Delsarte–Yudin bounds for 23 particles on the sphere S² with the flat-topped repulsion exp(−(r/1.2)⁴)

N = 23 classical particles lie on the unit sphere in ℝ³, and r is the chord between two. The energy E sums exp(−(r/1.2)⁴) over all 253 pairs, and E₀ is its minimum. Particles may coincide.

Bounds are rounded outwards (lower ones down, upper ones up). Gaps and the slack on the trial come from the printed bounds.

Write exp(−(r/1.2)⁴) as f(t), with t = x·y = 1 − r²/2. The zonal polynomials of S² are P₁ = t, P₂ = (3t² − 1)/2, P₃ = (5t³ − 3t)/2, P₄ = (35t⁴ − 30t² + 3)/8, P₅ = (63t⁵ − 70t³ + 15t)/8, … By the addition theorem, each structure factor S_k = 1 + (2/23) Σ_pairs P_k(t) is a sum of squares. For h = Σ c_k P_k,
E = 264.5 c₀ − 11.5 h(1) + Σ_pairs (f − h) + 11.5 Σ_(k≥1) c_k S_k,
so E₀ ≥ 264.5 c₀ − 11.5 h(1) if h ≤ f and c₁, c₂, … ≥ 0. Numerically f = 0.319 + 0.568 P₁ + 0.271 P₂ − 0.0438 P₃ − 0.0971 P₄ − 0.0309 P₅ + 0.00637 P₆ + … The negative P₃ term rules out h = f.

Linear programs find h, and interval arithmetic proves h ≤ f. The dual optimum (uncertified) gives a particle w partners at each contact point t, and its first negative S_k shows the least degree worth trying next.
degree | t (w) with w ≥ 0.01 | f(t) | lower bound | next S_k ≤ −0.002 (k ≤ 30) | seconds
1 | −0.045 (22) | 0.122 | 30.7 | S₂ = −9.9 | 0.05
2 | −1 (3.2), −0.075 (15.4), 1 (3.4) | 0.0004, 0.108, 1 | 57.834 | S₅ = −0.96 | 0.02
5 | −0.984 (3.5), −0.057 (15.3), 1 (3.3) | 0.001, 0.116, 1 | 57.991 | – | 0.05

The best of 300 descents puts the particles on 6 sites, to within r = 0.02: 5 sites holding 4 and 1 site holding 3. Pairs of sites lie at t = −1 (×1), −0.997 (×2), −0.036 (×4), 0.001 (×4), 0.036 (×4). Its S_k start 0.0080, 0.041, 0.15, 13, 0.070, 2.8. Its verified energy gives 57.991 ≤ E₀ ≤ 58.431. Random positions average 80.71, so the correlation energy (the amount that the upper bound saves) is 22.28. Relative to the correlation energy, the gap is 124% at degree 1, 2.7% at 2 and 2.0% at 5.

A short certificate is exactly
h = 0.26269 + 0.4833 P₁ + 0.2374 P₂ + 0.0166 P₅,
with h ≤ f proved on 13 subintervals. It has h(1) = 0.99999 against f(1) = 1, so E₀ ≥ 57.981. Its slack on the trial is 0.450. From unrounded values, the S_k supply 37.7% of that, including S₁ (9.9%), S₂ (24.8%) and S₅ (3.0%). The table shares out the rest, assigning the trial's pairs to the nearest local minimum of f − h.
t | P₁, P₂, P₅ | f | h | pairs | share of slack
−0.983 | −0.983, 0.949, −0.76 | 0.00051 | 0.00039 | 44 | 2.2%
−0.057 | −0.057, −0.495, −0.105 | 0.11588 | 0.11585 | 176 | 60.0%
1 | 1, 1, 1 | 1.00000 | 0.99999 | 33 | 0.1%

The same h gives E₀ ≥ 0.131345N² − 0.499995N for every N.
N | lower | trial's sites × occupancy | upper
21 | 47.423 | 3×4 + 3×3 | 47.938
22 | 52.571 | 4×4 + 2×3 | 53.104
23 | 57.981 | 5×4 + 1×3 | 58.431
24 | 63.654 | 6×4 | 63.918
25 | 69.590 | 1×5 + 5×4 | 70.111

Must particles come close? If all pairs have r ≥ r₀, h ≤ f is only needed there, and degree 30 gives E ≥ 58.059 for r₀ = 0.05, E ≥ 58.400 for r₀ = 0.1 and E ≥ 60.07 for r₀ = 0.2. The last exceeds the upper bound, so every ground state has a pair with r < 0.2.